Deep tunnelling of CD₃ in 2-methylaziridine

The CD₃ group of 2-methylaziridine (SMILES CC1CN1) turns about its C–C bond. In cm⁻¹, on 2π-periodic functions,

H = −3.18 d²/dφ² + V, V = 939(1 − cos 3φ)/2 − 6(1 − cos 6φ)/2.

V was fitted to MP2/def2-TZVP energies along a relaxed scan, and F = 3.18 comes from the reduced moment of inertia; the rounded numbers define H.

The ground state, of energy E₀, has period 2π/3. The lowest level whose state gains a phase exp(2πi/3) over that angle lies higher by δ. Bound δ without subtracting two energies. All claims are about this model, not about experiment.

Bounds on E₀, δ and the integrals M and R are rounded outwards (lower ones down, upper ones up), but the tabulated q± and ψ± to the nearest. Ratios, percentages and bounds on δ come from the printed numbers.

Put θ = 3φ, let ψ be the ground state, and write M = ∫ψ² dθ and R = ∫ψ⁻² dθ over one period. Write the other state as fψ, with f(θ + 2π) = exp(2πi/3)f(θ). Then δ = min 28.62∫ψ²|f′|²/∫ψ²|f|². Over any period f changes by √3|f|, so by Cauchy–Schwarz 3|f|² ≤ R∫ψ²|f′|², and δ ≥ 85.86/(MR). Since 4·6 < 939, V rises all the way from θ = 0 to π, and ψ falls. Now try f = 1 + (exp(2πi/3) − 1)t, with t(θ) = R⁻¹∫₀^θ ψ⁻². It has |f|² = 1 − 3t(1 − t), and ψ²t ≤ θ/R up to π, so ∫ψ²|f|² ≥ M − 3π²/R and δ ≤ 85.86/(MR − 3π²).

A rough E₀ is enough. With c = cos θ, exp(2.7c) has local energy 254.8602 − 392.226c + 214.6398c² ≥ 75.6, which is Barta's lower bound. The state cos^10(θ/2) has ⟨c⟩ = 10/11 and energy 28.62·10²/76 + 939/22 − 6·21/(11·12) ≈ 37.66 + 42.68 − 0.95. So 75.6 ≤ E₀ ≤ 79.4.

Start at the barrier top with ψ = 1, ψ′ = 0, and follow ψ″ = qψ, q = (V − E₀)/28.62, into the well. By Sturm's comparison a larger q makes ψ larger. On 4 steps of 45°, use q₊ = (max V − 75.6)/28.62 or q₋ = (min V − 79.4)/28.62, with values of ψ± at each step's end:

θ | V | q₋ | q₊ | ψ₋ | ψ₊
180° to 135° | 939.0 to 798.5 | 25.13 | 30.17 | 25.6 | 37.4
135° to 90° | 798.5 to 463.5 | 13.42 | 25.26 | 539 | 2020
90° to 45° | 463.5 to 134.5 | 1.926 | 13.55 | 2770 | 43100
45° to 0° | 134.5 to 0.0 | −2.774 | 2.058 | held | 226000

The first entries are cosh(5.013π/4) and cosh(5.493π/4). ψ₋ is held constant from the step on which it would turn down, since the true ψ keeps rising. Integrating exactly, M ≤ 2∫ψ₊² ≤ 2.83×10¹⁰ and R ≤ 2∫ψ₋⁻² ≤ 0.400, which already proves δ ≥ 7.58×10⁻⁹ cm⁻¹. The table refines the steps, and its starred rows use 79.215 ≤ E₀ ≤ 79.216, from 13 plane waves and a Schur complement.

steps | M | R | δ | upper/lower | time
4 | [1.63×10⁷, 2.83×10¹⁰] | [0.364, 0.400] | [7.58×10⁻⁹, 1.45×10⁻⁵] | 1900 | <1 ms
20 | [5.18×10⁸, 2.42×10⁹] | [0.3645, 0.3672] | [9.66×10⁻⁸, 4.55×10⁻⁷] | 4.7 | 2 ms
100 | [9.33×10⁸, 1.38×10⁹] | [0.3648, 0.3660] | [1.69×10⁻⁷, 2.53×10⁻⁷] | 1.50 | 7 ms
500 | [1.04×10⁹, 1.24×10⁹] | [0.36495, 0.36584] | [1.89×10⁻⁷, 2.27×10⁻⁷] | 1.20 | 40 ms
2500 | [1.07×10⁹, 1.21×10⁹] | [0.36498, 0.36581] | [1.93×10⁻⁷, 2.20×10⁻⁷] | 1.14 | 200 ms
2500* | [1.076×10⁹, 1.090×10⁹] | [0.365754, 0.365768] | [2.153×10⁻⁷, 2.182×10⁻⁷] | 1.013 | 200 ms
20000* | [1.0820×10⁹, 1.0837×10⁹] | [0.3657600, 0.3657618] | [2.1661×10⁻⁷, 2.1696×10⁻⁷] | 1.0016 | 1.4 s

At 2500 steps the rough E₀ accounts for 90% of ln(upper/lower). In the end E₀ is known to 0.001 cm⁻¹ and δ to 3.5×10⁻¹⁰, or 0.16% of itself; subtraction would need both levels to 12 digits (uncertified, it gives 2.1678×10⁻⁷). Half a tunnelling period of the CD₃ group in 2-methylaziridine is about 7.7×10⁻⁵ s. Mathieu's deep-well formula 171.72·√(2/π)·s^(3/4)·exp(−4√s), with s = 939/28.62 ≈ 32.8092 and the term −6(1 − cos 6φ)/2 ignored, gives 2.11×10⁻⁷, or 0.974 times the lower bound.

Gaps and ratios use the printed bounds unless stated. Intermediate decimals and uncertified values are each rounded from full precision. The final bounds are the row with 20000 steps, and the worked staircase is the first row.